The curvature of the energy in N for hard-core bosons on a graph of six sites and ten bonds

The bonds ⟨ij⟩ are 1–2, 1–3, 1–4, 2–3, 2–4, 3–5, 3–6, 4–5, 4–6, 5–6. N bosons, at most one to a site, have H = Σ [V nᵢnⱼ − t(bᵢ†bⱼ + bⱼ†bᵢ)]. With E(N) the lowest eigenvalue, is G = E(N + 1) + E(N − 1) − 2E(N) positive?
  (a) N = 4; t = 1; V = 4
  (b) N = 4; t = 2; V = 3
  (c) N = 4; t = 1; V = −2

Bounds are rounded outwards (lower ones down, upper ones up). Percentages come from the rounded numbers as printed.

(a) Take N = 3. No off-diagonal element is positive, so by Perron–Frobenius some ground state is nonnegative and has every symmetry. Up to the site permutations (1 5 2 6), (1 2) and (3 4), the amplitudes (with their weights) are ψ₁ on 111000 (4), ψ₂ on 110010 (4), ψ₃ on 101100 (4), ψ₄ on 101010 (8). The weight w counts the configurations that share an amplitude. H is symmetric for the squared norm Σ wψ², and ⟨H⟩ = Σ wψ(Hψ)/Σ wψ². On the amplitudes, H acts as
  (Hψ)₁ = 12ψ₁ − 2ψ₂ − 2ψ₃
  (Hψ)₂ = −2ψ₁ + 3ψ₂ − 4ψ₄
  (Hψ)₃ = −2ψ₁ + 7ψ₃ − 4ψ₄
  (Hψ)₄ = −2ψ₂ − 2ψ₃ + 6ψ₄
For any positive ψ, the lowest level is a weighted average of the entry-by-entry ratios Hψ/ψ, as the overlap of ψ with that nonnegative ground state shows. So the least ratio is a lower bound (Barta), while ⟨H⟩ is an upper bound. ψ = (8, 33, 13, 17) gives Hψ = (4, 15, 7, 10), with ratios of about 0.5, 0.45, 0.54, 0.59. The least gives E(3) ≥ 5/11 ≥ 0.4545, and ⟨H⟩ = (128 + 1980 + 364 + 1360)/(256 + 4356 + 676 + 2312) = 479/950 ≤ 0.5043.

Take N = 4. The amplitudes (with their weights) are ψ₁ on 111100 (2), ψ₂ on 111010 (8), ψ₃ on 110011 (1), ψ₄ on 101110 (4). Now
  (Hψ)₁ = 20ψ₁ − 4ψ₂
  (Hψ)₂ = −ψ₁ + 15ψ₂ − ψ₃ − 2ψ₄
  (Hψ)₃ = −8ψ₂ + 8ψ₃
  (Hψ)₄ = −4ψ₂ + 14ψ₄
ψ = (2, 5, 33, 3) gives Hψ = (20, 34, 224, 22), with ratios of about 10, 6.8, 6.79, 7.33. The least gives E(4) ≥ 224/33 ≥ 6.7878, and ⟨H⟩ = (80 + 1360 + 7392 + 264)/(8 + 200 + 1089 + 36) = 9096/1333 ≤ 6.8238.

Take N = 5. The amplitudes (with their weights) are ψ₁ on 111110 (4), ψ₂ on 111011 (2). Now
  (Hψ)₁ = 27ψ₁ − 2ψ₂
  (Hψ)₂ = −4ψ₁ + 24ψ₂
ψ = (17, 40) gives Hψ = (379, 892), with ratios of about 22.29, 22.3. The least gives E(5) ≥ 379/17 ≥ 22.2941, and ⟨H⟩ = (25772 + 71360)/(1156 + 3200) ≤ 22.2985.

Hence G ≥ 22.2941 + 0.4545 − 2·6.8238 = 9.101 and G ≤ 22.2985 + 0.5043 − 2·6.7878 = 9.2272, a range of 1.4% of the uncertified numerical value 9.167. So G > 0, and at any chemical potential μ strictly between 6.3693 and 15.4703, E − μN is lower at N = 4 than at 3 or 5.

(b) Take N = 3. Up to the site permutations (1 5 2 6), (1 2) and (3 4), the amplitudes (with their weights) are ψ₁ on 111000 (4), ψ₂ on 110010 (4), ψ₃ on 101100 (4), ψ₄ on 101010 (8). Now
  (Hψ)₁ = 9ψ₁ − 4ψ₂ − 4ψ₃
  (Hψ)₂ = −4ψ₁ + ψ₂ − 8ψ₄
  (Hψ)₃ = −4ψ₁ + 4ψ₃ − 8ψ₄
  (Hψ)₄ = −4ψ₂ − 4ψ₃ + 2ψ₄
ψ = (9, 21, 15, 16) gives Hψ = (−63, −143, −104, −112), with ratios of about −7, −6.81, −6.93, −7. The least gives E(3) ≥ −7, and ⟨H⟩ = (−2268 − 12012 − 6240 − 14336)/(324 + 1764 + 900 + 2048) = −8714/1259 ≤ −6.9213.

Take N = 4. The amplitudes (with their weights) are ψ₁ on 111100 (2), ψ₂ on 111010 (8), ψ₃ on 110011 (1), ψ₄ on 101110 (4). Now
  (Hψ)₁ = 15ψ₁ − 8ψ₂
  (Hψ)₂ = −2ψ₁ + 10ψ₂ − 2ψ₃ − 4ψ₄
  (Hψ)₃ = −16ψ₂ + 6ψ₃
  (Hψ)₄ = −8ψ₂ + 8ψ₄
ψ = (5, 9, 23, 9) gives Hψ = (3, −2, −6, 0), with ratios of about 0.6, −0.22, −0.26, 0. The least gives E(4) ≥ −6/23 ≥ −0.2609, and ⟨H⟩ = (30 − 144 − 138)/(50 + 648 + 529 + 324) = −84/517 ≤ −0.1624.

Take N = 5. The amplitudes (with their weights) are ψ₁ on 111110 (4), ψ₂ on 111011 (2). Now
  (Hψ)₁ = 19ψ₁ − 4ψ₂
  (Hψ)₂ = −8ψ₁ + 18ψ₂
ψ = (11, 17) gives Hψ = (141, 218), with ratios of about 12.82, 12.82. The least gives E(5) ≥ 141/11 ≥ 12.8181, and ⟨H⟩ = (6204 + 7412)/(484 + 578) = 6808/531 ≤ 12.8211.

Hence G ≥ 12.8181 − 7 − 2·(−0.1624) = 6.1429 and G ≤ 12.8211 − 6.9213 − 2·(−0.2609) = 6.4216, a range of 4.5% of the numerical value 6.229. So G > 0, and at any chemical potential μ strictly between 6.8376 and 12.9805, E − μN is lower at N = 4 than at 3 or 5.

(c) Take N = 3. Up to the site permutations (1 5 2 6), (1 2) and (3 4), the amplitudes (with their weights) are ψ₁ on 111000 (4), ψ₂ on 110010 (4), ψ₃ on 101100 (4), ψ₄ on 101010 (8). Now
  (Hψ)₁ = −6ψ₁ − 2ψ₂ − 2ψ₃
  (Hψ)₂ = −2ψ₁ − 3ψ₂ − 4ψ₄
  (Hψ)₃ = −2ψ₁ − 5ψ₃ − 4ψ₄
  (Hψ)₄ = −2ψ₂ − 2ψ₃ − 6ψ₄
ψ = (27, 23, 32, 27) gives Hψ = (−272, −231, −322, −272), with ratios of about −10.07, −10.04, −10.06, −10.07. The least gives E(3) ≥ −272/27 ≥ −10.0741, and ⟨H⟩ = (−29376 − 21252 − 41216 − 58752)/(2916 + 2116 + 4096 + 5832) ≤ −10.0665.

Take N = 4. The amplitudes (with their weights) are ψ₁ on 111100 (2), ψ₂ on 111010 (8), ψ₃ on 110011 (1), ψ₄ on 101110 (4). Now
  (Hψ)₁ = −10ψ₁ − 4ψ₂
  (Hψ)₂ = −ψ₁ − 9ψ₂ − ψ₃ − 2ψ₄
  (Hψ)₃ = −8ψ₂ − 4ψ₃
  (Hψ)₄ = −4ψ₂ − 10ψ₄
ψ = (33, 28, 24, 33) gives Hψ = (−442, −375, −320, −442), with ratios of about −13.39, −13.39, −13.33, −13.39. The least gives E(4) ≥ −442/33 ≥ −13.3940, and ⟨H⟩ = (−29172 − 84000 − 7680 − 58344)/(2178 + 6272 + 576 + 4356) ≤ −13.3908.

Take N = 5. The amplitudes (with their weights) are ψ₁ on 111110 (4), ψ₂ on 111011 (2). Now
  (Hψ)₁ = −15ψ₁ − 2ψ₂
  (Hψ)₂ = −4ψ₁ − 12ψ₂
ψ = (27, 23) gives Hψ = (−451, −384), with ratios of about −16.70, −16.70. The least gives E(5) ≥ −451/27 ≥ −16.7038, and ⟨H⟩ = (−48708 − 17664)/(2916 + 1058) ≤ −16.7015.

Hence G ≥ −16.7038 − 10.0741 − 2·(−13.3908) = 0.0037 and G ≤ −16.7015 − 10.0665 − 2·(−13.394) = 0.02, a range of 121% of the numerical value 0.0135. So G > 0, and at any chemical potential μ strictly between −3.3167 and −3.313, E − μN is lower at N = 4 than at 3 or 5.